Bound states of a network with nine attractive vertices and two leads

The wires are AC, CE, CL, DJ, GJ, KL of length 1; AB, CD, EF of length 2; DG, FH, FI, IK of length 3. Half-infinite leads start at D and I. A continuous ψ has the energy ∫ψ′² + Σαψ(vertex)², with α = −3/2 at D and G; α = −1 at A, C and K; α = −1/2 at E, I, J and L; α = 0 at B, F and H. Count the levels λ = −κ² below the continuum, and bound them.

Bounds on λ and κ are rounded outwards (lower ones down, upper ones up), and for the supersolution κ coth κℓ is rounded down and κ/sinh κℓ up. Percentages and factors come from the printed bounds, and are rounded up.

For given vertex values, named after the vertices, the least energy is approached with ψ linear on the wires and nearly constant on the leads:

A²/2 + B²/2 + 5C²/2 + D²/3 + E² + 7F²/6 − G²/6 + H²/3 + I²/6 + 3J²/2 + K²/3 + 3L²/2 − AB − 2AC − CD − 2CE − 2CL − 2DG/3 − 2DJ − EF − 2FH/3 − 2FI/3 − 2GJ − 2IK/3 − 2KL
= (1/2)(B − A)² + (1/3)(H − F)² + (E − C − F/2)² + (7/12)(F − 6C/7 − 4I/7)² − (1/6)(G + 2D + 6J)² + (15/2)(J + 2D/15)² + (13/15)(D − 15C/26)² − (1/42)(I + 12C + 14K)² + 5(K + 4C/5 − L/5)² + (13/10)(L − 2C/13)² + (51/52)(C − 52A/51)² − (52/51)A².

With three negative squares, there are exactly three negative levels.

Cutting every wire at its midpoint lowers all levels, and forcing ψ = 0 at a vertex's neighbours raises the lowest. Either way, each attractive vertex is left at the centre of a star, whose κ solves one equation.

vertex | cut star | pinned star
A | κ[tanh(κ/2) + tanh(κ)] = 1, κ ≤ 0.888 | unbound: Σ1/ℓ = 3/2 ≥ 1
C | κ[3 tanh(κ/2) + tanh(κ)] = 1, κ ≤ 0.656 | unbound: Σ1/ℓ = 7/2 ≥ 1
D | κ[1 + tanh(κ/2) + tanh(κ) + tanh(3κ/2)] = 3/2, κ ≤ 0.593 | unbound: Σ1/ℓ = 11/6 ≥ 3/2
E | κ[tanh(κ/2) + tanh(κ)] = 1/2, κ ≤ 0.602 | unbound: Σ1/ℓ = 3/2 ≥ 1/2
G | κ[tanh(κ/2) + tanh(3κ/2)] = 3/2, κ ≤ 1.065 | κ[coth(κ) + coth(3κ)] = 3/2, κ ≥ 0.363
I | κ[1 + 2 tanh(3κ/2)] = 1/2, κ ≤ 0.28 | unbound: Σ1/ℓ = 2/3 ≥ 1/2
J, L | κ[2 tanh(κ/2)] = 1/2, κ ≤ 0.723 | unbound: Σ1/ℓ = 2 ≥ 1/2
K | κ[tanh(κ/2) + tanh(3κ/2)] = 1, κ ≤ 0.816 | unbound: Σ1/ℓ = 4/3 ≥ 1

So −1.14 ≤ λ₁ ≤ −0.131.

For given vertex values, the least energy plus κ²∫ψ² is a quadratic form. Its matrix Q has the diagonal α + κ×(leads) + Σκ coth κℓ and the off-diagonals −κ/sinh κℓ. At κ = 0.84, (κ coth κℓ, κ/sinh κℓ) is (1.224, 0.892) for ℓ = 1; (0.900, 0.325) for ℓ = 2; (0.850, 0.137) for ℓ = 3. Rounded down and applied to (9, 4, 9, 36, 6, 1, 119, 1, 1, 71, 6, 7), Q gives

A: 1.124×9 − 0.325×4 − 0.892×9 = 0.788
B: 0.900×4 − 0.325×9 = 0.675
C: 3.572×9 − 0.892×(9 + 6 + 7) − 0.325×36 = 0.824
D: 2.314×36 − 0.325×9 − 0.137×119 − 0.892×71 = 0.744
E: 1.624×6 − 0.892×9 − 0.325×1 = 1.391
F: 2.600×1 − 0.325×6 − 0.137×(1 + 1) = 0.376
G: 0.574×119 − 0.137×36 − 0.892×71 = 0.042
H: 0.850×1 − 0.137×1 = 0.713
I: 2.040×1 − 0.137×(1 + 6) = 1.081
J: 1.948×71 − 0.892×(36 + 119) = 0.048
K: 1.074×6 − 0.137×1 − 0.892×7 = 0.063
L: 1.948×7 − 0.892×(9 + 6) = 0.256

Such a positive vector with no negative row (a supersolution) makes Q positive semidefinite, so λ₁ ≥ −0.7056. In general Q has one negative pivot for each level below −κ². Take the pivots from A to L.

At κ = 0.838 they are 1.12, 0.805, 2.78, 2.27, 1.33, 2.52, 0.565, 0.842, 2.03, 0.012, 1.06, 0.515, and at 0.837 the negative one is L's −0.010, so −0.7023 ≤ λ₁ ≤ −0.7005.
At κ = 0.657 they are 0.899, 0.598, 1.95, 1.67, 0.935, 1.97, 0.302, 0.665, 1.50, −2.33, 0.800, 0.0037, and at 0.656 the negative ones are J's −2.4 and L's −0.0035, so −0.4317 ≤ λ₂ ≤ −0.4303.
At κ = 0.382 they are 0.642, 0.272, −0.503, 1.40, 2.48, 1.45, −0.048, 0.418, 0.762, 30.9, 0.420, 0.014, and at 0.381 the negative ones are C's −0.52, G's −0.050 and L's −0.0012, so −0.14593 ≤ λ₃ ≤ −0.14516.

Against those upper bounds, κ² of the deepest cut stars overstates the binding energies by at most 62%, 84% and a factor of 4.6, and the supersolution, with κ set just above the numerical ground state's, overstates the first by at most 0.73%.

With R the inverse of the zero-energy form's matrix, changing one α by −1/Rᵥᵥ makes that form singular, and a level passes through zero.

vertex | α | Rᵥᵥ | the count becomes
A | −1 | −51/52 | 2 for α ≥ 1/51 ≈ 0.0196
B | 0 | 53/52 | 4 for α < −52/53 ≈ −0.981
C | −1 | 0 | 3 for every α
D | −3/2 | 15/13 | 4 for α < −71/30 ≈ −2.37
E | −1/2 | 22/13 | 4 for α < −12/11 ≈ −1.09
F | 0 | 36/13 | 4 for α < −13/36 ≈ −0.361
G | −3/2 | 6/13 | 4 for α < −11/3
H | 0 | 75/13 | 4 for α < −13/75 ≈ −0.173
I | −1/2 | 42/13 | 4 for α < −17/21 ≈ −0.810
J | −1/2 | 2/13 | 4 for α < −7
K | −1 | 3/13 | 4 for α < −16/3
L | −1/2 | 10/13 | 4 for α < −9/5